Temple and Lehmann bounds for a Song–Lin-type potential for charmonium in the p wave

In the continuum in three dimensions, H = −0.625∇² + V(r), in GeV and GeV⁻¹, for two quarks of mass 1.6, with V(r) = −0.6/√r + 0.5√r. Bound the lowest level E with ℓ = 1, using N-term polynomials in r times r² e^(−0.7r) or in r² times r² e^(−0.1r²) as reduced radial functions. Errors are relative to the kinetic energy.

Bounds are rounded outwards (lower ones down, upper ones up), and Temple's parameter ρ is rounded down. Errors and the gap come from the printed numbers.

Temple's bound, E ≥ ⟨H⟩ − σ²/(ρ − ⟨H⟩) with σ² = ⟨H²⟩ − ⟨H⟩², follows from (H − E)(H − ρ) ≥ 0. It needs a ρ above ⟨H⟩ and no higher than the rest of this sector's spectrum. Interval arithmetic shows V + 1.25/r² ≥ 1.4773 + 0.019789275/sinh²(0.17r) − 1.17764068125 sech²(0.17r). That Pöschl–Teller potential, a constant plus 0.625[α²s(s − 1)/sinh²(αr) − α²b(b + 1) sech²(αr)] with α = 0.17, s = 1.66 and b = 7.59, adds 0.625[−α²(b − s − 2n)²] to that constant for n nodes. It therefore has its second level at 1.4773 + 0.625[−(0.17·3.93)²] ≈ 1.1983, so take ρ = 1.19. For reference, node counting gives 0.868047483 < E < 0.868047484, with a kinetic energy near 0.312. The tables give the N-term Ritz upper bound, that state's variance and Temple bound, and Lehmann's lower bound. Brackets give errors from the middle of the node count's interval.

For u = r² e^(−0.7r), Hu/u = 1.75/r − 0.6/√r − 0.30625 + 0.5√r. ⟨1/r⟩ = 7/20 = 0.35, ⟨1/√r⟩ = 7√35 √π/128 ≈ 0.5734519 and ⟨√r⟩ = 45√35 √π/256 ≈ 1.843238, so ⟨H⟩ ≈ 0.883798. The square is 3.0625/r² − 2.1/r^(3/2) − 0.711875/r + 2.1175/√r − 0.5062109375 − 0.30625√r + 0.25r, so ⟨H²⟩ ≈ 0.5002083 − 0.4816996 − 0.2491563 + 1.2142845 − 0.5062109 − 0.5644918 + 0.8928571 ≈ 0.805791 and σ² ≈ 0.024692. Temple subtracts 0.024692/0.30620 ≈ 0.08064.
With u normalized and ru added, the matrices of 1, H and H² are S ≈ [[1, 3.57143], [3.57143, 15.3061]], H ≈ [[0.883798, 3.17095], [3.17095, 14.6529]] and G ≈ [[0.805791, 2.81376], [2.81376, 14.4564]]. From the unrounded entries, Ritz's equation is λ² − 2.16804λ + 1.13493 ≈ 0. Lehmann's bound, the best Temple bound in the span, is the root below ρ of det(G − ρH − λ(H − ρS)), here λ² − 3.82754λ + 2.54628 ≈ 0.
N | Ritz | its σ² | its Temple bound | Lehmann
1 | 0.884 (5.1%) | 0.0247 | 0.803 (21%) | 0.803 (21%)
2 | 0.884 (5.1%) | 0.0274 | 0.794 (24%) | 0.857 (3.5%)
3 | 0.8712 (1.0%) | 0.00364 | 0.8597 (2.7%) | 0.8667 (0.43%)
4 | 0.86822 (0.055%) | 0.000547 | 0.8665 (0.50%) | 0.86741 (0.20%)
6 | 0.868099 (0.017%) | 0.000166 | 0.86758 (0.15%) | 0.86789 (0.050%)
8 | 0.86804829 (0.00026%) | 0.0000101 | 0.868016 (0.010%) | 0.868035 (0.0040%)
At N = 8 (90 ms), the Ritz state's innermost 1% of probability carries 87% of σ², and its outermost 1% carries 2%. The node count's ρ = 1.215 would take Lehmann's bound to 0.8680423 (0.0017%).

For u = r² e^(−0.1r²), Hu/u = −0.6/√r + 0.625 + 0.5√r − 0.025r². ⟨1/√r⟩ ≈ 0.56997052, ⟨√r⟩ ≈ 1.8092118 and ⟨r²⟩ = 25/2 = 12.5, so ⟨H⟩ ≈ 0.8751236. The square is 0.36/r − 0.75/√r − 0.209375 + 0.625√r + 0.25r + 0.03r^(3/2) − 0.03125r² − 0.025r^(5/2) + 0.000625r⁴, so ⟨H²⟩ ≈ 0.1211104 − 0.4274779 − 0.2093750 + 1.1307574 + 0.8410442 + 0.1923651 − 0.3906250 − 0.6219166 + 0.1367188 ≈ 0.772601 and σ² ≈ 0.006760. Temple subtracts 0.006760/0.3149 ≈ 0.02147.
Adding r²u gives S ≈ [[1, 12.5], [12.5, 218.75]], H ≈ [[0.875124, 10.9348], [10.9348, 215.622]] and G ≈ [[0.772601, 9.65146], [9.65146, 221.631]]. From the unrounded entries, Ritz's equation is λ² − 2.13897λ + 1.10602 ≈ 0. Lehmann's is λ² − 2.38432λ + 1.30667 ≈ 0.
N | Ritz | its σ² | its Temple bound | Lehmann
1 | 0.8752 (2.3%) | 0.00676 | 0.853 (4.8%) | 0.853 (4.8%)
2 | 0.8752 (2.3%) | 0.00676 | 0.853 (4.8%) | 0.853 (4.8%)
3 | 0.86911 (0.34%) | 0.00219 | 0.8622 (1.9%) | 0.8636 (1.4%)
4 | 0.86886 (0.26%) | 0.00180 | 0.8632 (1.6%) | 0.8638 (1.4%)
6 | 0.86826 (0.068%) | 0.000768 | 0.8658 (0.72%) | 0.8661 (0.62%)
8 | 0.868130 (0.026%) | 0.000414 | 0.8668 (0.40%) | 0.8669 (0.37%)
At N = 8 (0.1 s), the Ritz state's innermost 1% of probability carries 61% of σ², and its outermost 1% carries 5%.

With ρ = 1.19, the tables give at best 0.868035 ≤ E ≤ 0.86804829, a gap of 0.0043%.